The three lowest ²S levels of Ar¹⁵⁺, by Lehmann's method

Ar¹⁵⁺ has three electrons around a clamped point nucleus of charge Z = 18. In the continuum, H = Σᵢ(pᵢ²/2 − 18/rᵢ) + Σᵢ<ⱼ 1/rᵢⱼ hartree. The sector ²S has spin 1/2, L = 0 and even parity, with multiplets at E₁ ≤ E₂ ≤ …. Enclose E₁, E₂ and E₃.

Bounds and ranges are rounded outwards (lower ends down, upper ends up), with c and η rounded up. Gaps and the last table's ranges come from the printed numbers.

For a large nuclear charge Z, first-order perturbation theory gives:
order as Z → ∞ | configuration | energy | at Z = 18
1 | 1s²2s | −(9/8)Z² + 1.0228Z | −346.09
2 | 1s²3s | −(19/18)Z² + 0.8182Z | −327.27
3 | 1s²4s | −(33/32)Z² + 0.7379Z | −320.84
4 | 1s²5s | −(51/50)Z² + 0.6989Z | −317.90

Lehmann's method needs a proved count of the ²S levels below some ρ. Bazley's inequality 1/r₁₂ ≥ P(P r₁₂ P)⁻¹P gives solvable Hamiltonians below H, where P projects on pairs from a set of hydrogenic and compact Slater-type orbitals. All omitted orbitals of each l are lowered to the first of them (marked ≥) and feel no repulsion, so the lowest state that uses one is infinitely degenerate, and caps every bound.
orbitals | states | cap (core + omitted orbitals) | E₁ ≥ | E₂ ≥ | E₃ ≥ | E₄ ≥
no repulsion | – | – | −364.5 | −342 | −334.125 | −330.48
1s–5s | 40 | ¹S + ≥6s at −319.919 | −349.809 | −330.472 | −323.848 | −320.832
1s–6s + 5 compact | 212 | ¹S + ≥7s at −316.590 | −347.159 | −328.130 | −321.613 | −318.624
1s–6s + 25 compact | 2706 | ¹S + ≥7s at −316.359 | −346.667 | −327.748 | −321.270 | −318.317
1s–9s + 25 compact | 3596 | ¹S + ≥10s at −314.672 | −346.667 | −327.745 | −321.259 | −318.292

From above, 500 Gaussians exp(−Σ aᵢⱼ rᵢ·rⱼ), projected on ²S, give E₁ ≤ −346.498709, E₂ ≤ −327.57674 and E₃ ≤ −321.09238. E₁ and E₂ are at least 18 apart; E₂ and E₃ are at least 6.3 apart; E₃ and E₄ are at least 2.8 apart. So exactly three levels lie below ρ = −318.292.

If (H − x)(H − ρ)/(H + c) is negative on a j-dimensional trial space, with H + c > 0, at least j levels lie between x and ρ. For normalized Ritz vectors ψᵢ with values Uᵢ, the inverse is needed only on Rᵢ = (H − Uᵢ)ψᵢ, and only from above (Goerisch). Split H into kinetic and potential energy, T + V. In this sector H ≥ −346.667, so a dilation gives 0.78T + V ≥ −346.667/0.78. Hence H + c ≥ 0.22(T + 40) for c = 454 ≥ 0.22 × 40 + 346.667/0.78. Heat kernels then give a matrix η ≥ ⟨Rᵢ,(T + 40)⁻¹Rⱼ⟩. As (ρ + c)/0.22 ≤ 617, level i loses about 617ηᵢᵢ/(ρ − Uᵢ) while that is well below the spacings. Otherwise a higher vector's loss can drag down the levels beneath it. The proved bounds solve the whole 3×3 problem, in ball arithmetic.
20 Gaussians (2.5 s):
  U₁ = −346.130, ‖R₁‖² = 18300, η₁₁ = 0.369, proved E₁ ≥ −371.8
  U₂ = −327.279, ‖R₂‖² = 17300, η₂₂ = 0.338, proved E₂ ≥ −353.9
  U₃ = −320.811, ‖R₃‖² = 17100, η₃₃ = 0.331, proved E₃ ≥ −345.7
60 Gaussians (6.9 s):
  U₁ = −346.486, ‖R₁‖² = 5210, loss ≈ 617 × 0.0128/28.2 = 0.28, proved E₁ ≥ −346.767
  U₂ = −327.564, ‖R₂‖² = 5010, loss ≈ 617 × 0.0112/9.27 = 0.75, proved E₂ ≥ −328.314
  U₃ = −321.081, ‖R₃‖² = 4940, loss ≈ 617 × 0.0106/2.79 = 2.3, proved E₃ ≥ −323.36
200 Gaussians (31 s):
  U₁ = −346.49853, ‖R₁‖² = 836, loss ≈ 617 × 2.09×10⁻⁴/28.2 = 0.0046, proved E₁ ≥ −346.50310
  U₂ = −327.5765, ‖R₂‖² = 797, loss ≈ 617 × 2.03×10⁻⁴/9.28 = 0.013, proved E₂ ≥ −327.5901
  U₃ = −321.0922, ‖R₃‖² = 797, loss ≈ 617 × 2.14×10⁻⁴/2.80 = 0.047, proved E₃ ≥ −321.1394
500 Gaussians (160 s):
  U₁ = −346.498709, ‖R₁‖² = 151, loss ≈ 617 × 2.00×10⁻⁵/28.2 = 4.4×10⁻⁴, proved E₁ ≥ −346.499146
  U₂ = −327.57674, ‖R₂‖² = 150, loss ≈ 617 × 3.01×10⁻⁵/9.28 = 0.0020, proved E₂ ≥ −327.57875
  U₃ = −321.09238, ‖R₃‖² = 223, loss ≈ 617 × 4.08×10⁻⁵/2.80 = 0.0090, proved E₃ ≥ −321.10137

Lower bounds with 500 Gaussians, and gaps relative to binding energies of about 33.6, 14.7 and 8.19:
method | E₁ | E₂ | E₃
comparison Hamiltonian | −346.667 (0.50%) | −327.745 (1.1%) | −321.259 (2.0%)
Lehmann without the weight 1/(H + c) | −400.8 (162%) | −352.1 (167%) | −343.4 (272%)
one vector, ρ = the next comparison level | −346.499316 (0.0018%) | −327.57962 (0.020%) | −321.10137 (0.11%)
one vector, ρ = the bound just proved for the level above | −346.499311 (0.0018%) | −327.57955 (0.019%) | −321.10137 (0.11%)
all three vectors together | −346.499146 (0.0013%) | −327.57875 (0.014%) | −321.10137 (0.11%)
For E₁, moving ρ from −327.745 to −318.292 by including the higher vectors narrows the gap by a factor of 1.4.

The ²S continuum starts at the lowest ¹S level of Ar¹⁶⁺, which a separate calculation puts in [−312.90723, −312.90718]. The best enclosures follow, with each binding energy also written as 128/ν². The last two columns are the trial states', and uncertified.
i | Eᵢ | Eᵢ − E₁ | binding | ν | ⟨Σrᵢ⟩ | repulsion
1 | [−346.499146, −346.498709] | 0 | [33.59147, 33.59197] | [1.952033, 1.952048] | 0.529 | 17.59
2 | [−327.57875, −327.57674] | [18.9199, 18.9225] | [14.6695, 14.6716] | [2.95369, 2.95392] | 0.989 | 14.12
3 | [−321.10137, −321.09238] | [25.3973, 25.4068] | [8.1851, 8.1942] | [3.9523, 3.9546] | 1.64 | 12.78